A random-field ferromagnet on the triangular lattice, repeating every 20 sites

The infinite triangular lattice consists of the integer points (x, y), with metric R² = x² + xy + y². Spins σ = ±1 have H = −Σ J σσ′ − Σ η σ, with bonds on the pairs at R² = 1. The couplings have periods (5,0) and (0,4). Counting x from 0 along each row, the rows y = 0 to 3 of a cell are abcde, fghij, klmno, pqrst. Two letters name a bond, which may cross into the next cell. Unless listed, J = 1 and η = 0.

Sample 1: η = −1 on g, h; η = 1 on i, o; η = 2 on k, n; η = −3 on b, c, j; η = −4 on q; η = −5 on f, s; η = 5 on d; η = 6 on t.
Sample 2: η = −1 on t; η = 2 on h; η = −4 on s; η = 4 on b, l; η = −5 on d; η = 5 on f, i; η = 6 on j.
Sample 3: η = −1 on e; η = 1 on o; η = −2 on k; η = 2 on l, p; η = 3 on a; η = −4 on b, n; η = −5 on i.
Sample 4: η = −1 on m; η = 1 on d; η = 2 on c; η = −3 on f, l, o; η = 3 on n; η = 4 on j; η = 5 on i; η = −6 on h, k; η = 6 on p, s.

Bound each sample's ground-state energy per cell, E₀, over all configurations of the infinite lattice.

Per cell, E = −S + 2W, where S is the sum of the strengths |J| and |η|, and W is that sum over the broken (positive) terms. A path of bonds between opposite fields, written [a…b], must break a bond or an end's field. If such paths are weighted so that those through each term add to at most its strength, their total weight is at most W. Those tried here repeat no letter and have at most 6 terms.

Sample 1 has S = 102. Its shortest candidates have 3 terms ([cd], [dh], [ds], [fk], [fo], [gk], [hi], [ij], [jn], [jo], [ns], [os], [st]), and the best weights give W ≥ 10. Breaking cd, ds, fk, gk, ij, jn, ns, st, h, o in every cell (a single letter is a field) would pay for these, but gives [brn] no break. Allowing up to 4, 5 terms (84, 439 candidates) gives 15, 16.
The certificate puts weight 1 on [cd], [ds], [dh], [fk], [gk], [ij], [jn], [ns], [os], [st], [fot], [jet], [qpt], [chid], [deaf], [qlkt]. So E₀ ≥ −102 + 2·16 = −70.
Setting σ = +1 only on d, t breaks cd, de, dh, di, ds, et, kt, ot, pt, st, i, k, n, o, so W = 16 and E₀ = −70. The shortest paths proved 63% of W.

Sample 2 has S = 96. Its shortest candidates have 3 terms ([dh], [di]), and the best weights give W ≥ 2. Breaking dh, di in every cell would pay for these, but gives [brs] no break. Allowing up to 4, 5 terms (28, 181 candidates) gives 9, 10.
The certificate puts weight 1 on [di], [dh], [brs], [bcs], [dei], [dch], [jos], [jns], [lkt], [dtej]. So E₀ ≥ −96 + 2·10 = −76.
Setting σ = +1 on the whole cell breaks d, s, t, so W = 10 and E₀ = −76. The shortest paths proved 20% of W.

Sample 3 has S = 84. Its shortest candidates have 3 terms ([ab], [ae], [ep], [kl], [ko], [kp], [no]), and the best weights give W ≥ 5. Breaking ab, kl, kp, e, o in every cell would pay for these, but gives [afk] no break. Allowing up to 4 terms (40 candidates) gives 8.
The certificate puts weight 1 on [ab], [ep], [kp], [kl], [no], [aqb], [aji], [ihl]. So E₀ ≥ −84 + 2·8 = −68.
Setting σ = −1 on the whole cell breaks a, l, o, p, so W = 8 and E₀ = −68. The shortest paths proved 63% of W.

Sample 4 has S = 109. Its shortest candidates have 3 terms ([ch], [dh], [fj], [hi], [im], [jo], [kp], [lp], [mn], [no], [os]), and the best weights give W ≥ 10. Breaking ch, dh, fj, hi, jo, kp, lp, no, os, m in every cell would pay for these, but gives [cgl] no break. Allowing up to 4, 5 terms (77, 389 candidates) gives 18, 19.
The certificate puts weight 1 on [dh], [fj], [hi], [im], [kp], [lp], [no], [os], [cgh], [faj], [hcs], [jok], [ktp], [lqp], [lmn], [ots], [cbgk], [fbrs], [hmrn]. So E₀ ≥ −109 + 2·19 = −71.
Setting σ = −1 only on f, g, h, k, l, o breaks af, bf, bg, cg, ch, dh, fj, hi, hm, jo, kp, kt, lm, lp, lq, no, os, ot, m, so W = 19 and E₀ = −71. The shortest paths proved 53% of W.

All this took 2 s.